Band minimum with Rashba spin–orbit coupling and a Zeeman term, in an oblique lattice with plane group p2

A spin-½ particle in the infinite plane has H = p² + p₁σy − p₂σx + 0.3 σz + V, where p₁ and p₂ are the components of −i∇ along ∇x and across it (on the side of ∇y), and

V = −0.6 C₁ + 0.3 C₂
C₁ = cos y
C₂ = cos(x + y)

The coordinates are the phases bᵢ·r of the cell's reciprocal basis, so ∇² = ∂x² + 0.5∂x∂y + 2∂y², with energies in units of ħ²b₁²/2m. Reciprocal vectors G = (h, j) have integer entries, and |G|² = h² + 0.5hj + 2j². Bound its least energy E₁ over all Bloch vectors. Γ is the point k = 0.

Bounds are rounded outwards (lower ones down, upper ones up), and squared distances are rounded up. Percentages come from the printed numbers.

Term by term, V ≥ v = −(0.6×1 + 0.3×1) = −0.9. First bound E₀, the least energy of p² + V, whose eigenfunction is positive and so fully symmetric.

function | t = p² | mean square
f₁ = 1 | 0 | 1
f₂ = cos x | 1 | 1/2
f₃ = cos y | 2 | 1/2
f₄ = cos(x + y) | 3.5 | 1/2
f₅ = cos 2y | 8 | 1/2
f₆ = cos(x + 2y) | 10 | 1/2

C₁f₁ = f₃
C₂f₁ = f₄
Vf₁ = −0.6 f₃ + 0.3 f₄
C₁f₃ = (1/2) f₁ + (1/2) f₅
C₂f₃ = (1/2) f₂ + (1/2) f₆
Vf₃ = −0.3 f₁ + 0.15 f₂ − 0.3 f₅ + 0.15 f₆

Orthogonal to f₁ and f₃, p² + V ≥ t + v ≥ 1 − 0.9 = 0.1. So E = −0.108 is a lower bound if the Schur complement of p² + V − E on f₁ and f₃ is nonnegative. Each other function lowers that by at most the product of its couplings over t + v − E, which leaves [[a, b], [b, c]], with
a = 0.108 − 0.045/2.708 ≥ 0.0913
c = 1.054 − 0.01125/0.208 − 0.045/7.208 − 0.01125/9.208 ≥ 0.9924
b = −0.3
As a > 0 and ac ≥ b², E₀ ≥ −0.108. From above, f₁ + u f₃ has energy (−0.6 u + u²)/(1 + 0.5 u²), and u = 0.29 gives E₀ ≤ −0.086. More functions give −0.1012 ≤ E₀ ≤ −0.1011.

Without V the least energy is min [p² − √(p² + 0.09)] = −0.34, so E₁ ≥ −1.240. Multiplying the minimizing spinor plane wave by that eigenfunction gives E₁ ≤ E₀ − 0.34 ≤ −0.441. Completing squares, H = (p₁ + 0.5σy)² + (p₂ − 0.5σx)² − 0.5 + 0.3σz + V. A gauge field, even a matrix one, can't bring the kinetic energy below that of the spinor's modulus, so this diamagnetic inequality gives E₁ ≥ E₀ − 0.5 − 0.3 ≥ −0.902. Or give a share s of p² to the spin terms and the rest to V, and add the two parts' least energies. These rows include the best of s = 0.1, 0.2, …, 0.9:

s | spin part ≥ | lattice part ≥ | E₁ ≥
0.4 | −0.661 | −0.164 | −0.825
0.6 | −0.471 | −0.233 | −0.704
0.8 | −0.385 | −0.378 | −0.763

V's symmetries, with the spin turned to match, leave 1/2 of the zone, a polygon with corners (4/31, −16/31), (−4/31, 16/31), (19/31, −14/31), (12/31, 14/31) and (12/31, −17/31). Keep 138 spinor waves, and use H ≥ p² − |p| − 1.2 on the rest, with |p| ≥ |G| − max |k|, in a Schur complement at energy 0.7, to get a lower matrix. Cut the domain into cells, and let μ be the lower matrix's least eigenvalue at k, which is at most the lowest band there. For any point c, μ − |k − c|² is concave in k, so its least value at the corners bounds the whole cell. With rounded entries, eight triangles give E₁ ≥ −0.626:

corners | μ there | c | squared distance to c | least difference
(0, 0), (−4/31, 16/31), (6/31, 7/31) | −0.457, −0.483, −0.490 | (−0.07, 0.27) | 0.142, 0.118, 0.068 | −0.601
(4/31, −16/31), (0, 0), (8/31, −1/31) | −0.483, −0.457, −0.482 | (0.18, −0.27) | 0.131, 0.154, 0.129 | −0.614
(4/31, −16/31), (19/31, −14/31), (8/31, −1/31) | −0.483, −0.471, −0.482 | (0.26, −0.29) | 0.135, 0.149, 0.133 | −0.620
(4/31, −16/31), (19/31, −14/31), (12/31, −17/31) | −0.483, −0.471, −0.471 | (0.36, −0.49) | 0.058, 0.072, 0.007 | −0.543
(6/31, 7/31), (−4/31, 16/31), (12/31, 14/31) | −0.490, −0.483, −0.471 | (0.12, 0.41) | 0.067, 0.072, 0.081 | −0.557
(8/31, −1/31), (0, 0), (12/31, 14/31) | −0.482, −0.457, −0.471 | (0.2, 0.23) | 0.134, 0.169, 0.154 | −0.626
(8/31, −1/31), (1/2, 0), (12/31, 14/31) | −0.482, −0.496, −0.471 | (0.32, 0.2) | 0.119, 0.095, 0.140 | −0.611
(8/31, −1/31), (19/31, −14/31), (1/2, 0) | −0.482, −0.471, −0.496 | (0.5, −0.21) | 0.101, 0.116, 0.089 | −0.587

Ritz's value at (1/2, 0) gives E₁ ≤ −0.495940. The slack is the distance to the best upper bound, as a share of E₀ − E₁ ≈ 0.395. Now bisect the worst cell repeatedly, each half keeping its parent's bound if that is better. Here the corner values and distances aren't rounded.

method | E₁ ≥ | slack | time
diamagnetic | −0.902 | 103% | –
sharing, s = 0.6 | −0.704 | 53% | –
three triangles | −1.013 | 131% | 63 ms
eight triangles | −0.625 | 33% | 0.2 s
30 triangles | −0.523 | 6.9% | 0.9 s
120 triangles | −0.4974 | 0.37% | 3.7 s
500 triangles | −0.495941 | 0.00025% | 11 s

So −0.495941 ≤ E₁ ≤ −0.495940. At Γ the band is at least −0.457, so the minimum isn't there. The spin terms gain between 1.16 and 1.17 times what they do without V. At other couplings:

spin–orbit terms times | E₀ − E₁ | without V | a near-best k
0.5 | [0.309, 0.310] | 0.300 | (0, 0)
1 | [0.394, 0.395] | 0.340 | (0.50, 0)
1.5 | [0.760, 0.761] | 0.603 | (0.50, −0.50)